A one-dimensional cluster ABC with contact forces

The real line holds one particle A of mass 2, one particle B of mass 4 and one particle C of mass 1. H = Σpᵢ²/2mᵢ + Σgᵢⱼδ(xᵢ − xⱼ) over three pairs (ħ = 1), where g(AB) = −2, g(AC) = 2 and g(BC) = −1. Is ABC stable, and where is the bottom E of its spectrum?

Decimal bounds, including those on the binding energy, are rounded outwards (lower ones down, upper ones up). Percentages come from the printed bounds.

A pair of reduced mass μ has the cusp exp(−κ|x|), with κ = −μg: κ(AB) = 2 × 4/3 = 8/3, κ(AC) = −2 × 2/3 = −4/3 and κ(BC) = 1 × 4/5 = 4/5. So AB is bound at −½ × 8/3 × 2 = −8/3 and BC is bound at −½ × 4/5 × 1 = −2/5.

Hall–Post: the internal kinetic energy is the sum of the pairs' relative ones with weights (mᵢ + mⱼ)/7, and each weight divides that pair's energy. Dropping the AC repulsion leaves E ≥ −(8/3)/(6/7) − (2/5)/(5/7) = −826/225 ≥ −3.6712.

Barta: E is at least the least Hψ/ψ of any positive ψ. The product ψ of the three cusps cancels every δ, and decays in each gap at the rate a = Σκ of the pairs spanning it. With vᵢ = −∂ᵢ ln ψ/mᵢ, the three orderings up to reflection have
ordering | a | v | Hψ/ψ = −Σ½mv²
ABC | 4/3, −8/15 | −2/3, 7/15, −8/15 | −4/9 − 98/225 − 32/225 = −46/45
ACB | 4/3, 52/15 | −2/3, −32/15, 13/15 | −4/9 − 512/225 − 338/225 = −38/9
BAC | 52/15, −8/15 | −13/15, 2, −8/15 | −338/225 − 4 − 32/225 = −254/45
The least value, in BAC, proves E ≥ −254/45 ≥ −5.6445. The rate between C and AB is −8/15, so ψ is not normalizable and is no trial state.

The v need not be a gradient. Squaring ∂ᵢ + mᵢvᵢ proves E ≥ −max Σ½mv² whenever the separation speeds of two neighbours, before and after their exchange, add up to at least −2g: 4 for AB, −4 for AC and 2 for BC. The optimum rounds to this, with v reversed and negated in mirror images.
ordering | v | Σ½mv²
ABC | −1.35, 0.65, 0.07 | 2.66995
ACB | 0, −2.07, 0.51 | 2.66265
BAC | −0.67, 1.33, 0 | 2.6667
In BAC, for instance, BA has 2 + 2 = 4 with ABC and AC has −1.33 − 2.07 = −3.4 with BCA. Hence E ≥ −2.66995.

For an upper bound, let the rate in a gap depend freely on the two groups that it separates: a = 2.7 for A–BC, 2.7 for B–AC and 0.01 for C–AB.
ordering | probability | v | Σ½mv² | contacts Σga
ABC | 0.4991 | −1.35, 0.6725, 0.01 | 2.727 | −5.4 − 0.01 = −5.41
ACB | 0.0018 | −1.35, 0, 0.675 | 2.734 | 5.4 − 2.7 = 2.7
BAC | 0.4991 | −0.675, 1.345, 0.01 | 2.720 | −5.4 + 0.02 = −5.38
The unrounded entries give E ≤ −2.6563, and sums of 3, 8 and 24 such functions give −2.6659, −2.6662 and −2.6665 (0.60 s).

Against E ≤ −8/3, the energy of separated fragments, relative gaps are 38% for Hall–Post, 112% for Barta and 0.058% for the unrounded v, whose bound is −2.6682 (9 ms). Dropping the AC repulsion lowers that to −3.092.

Thresholds are −8/3 for C + AB, −2/5 for A + BC and 0 for B + AC. The upper bound is not below the value for C + AB, so stability is left open, but the binding energy cannot exceed 0.0016.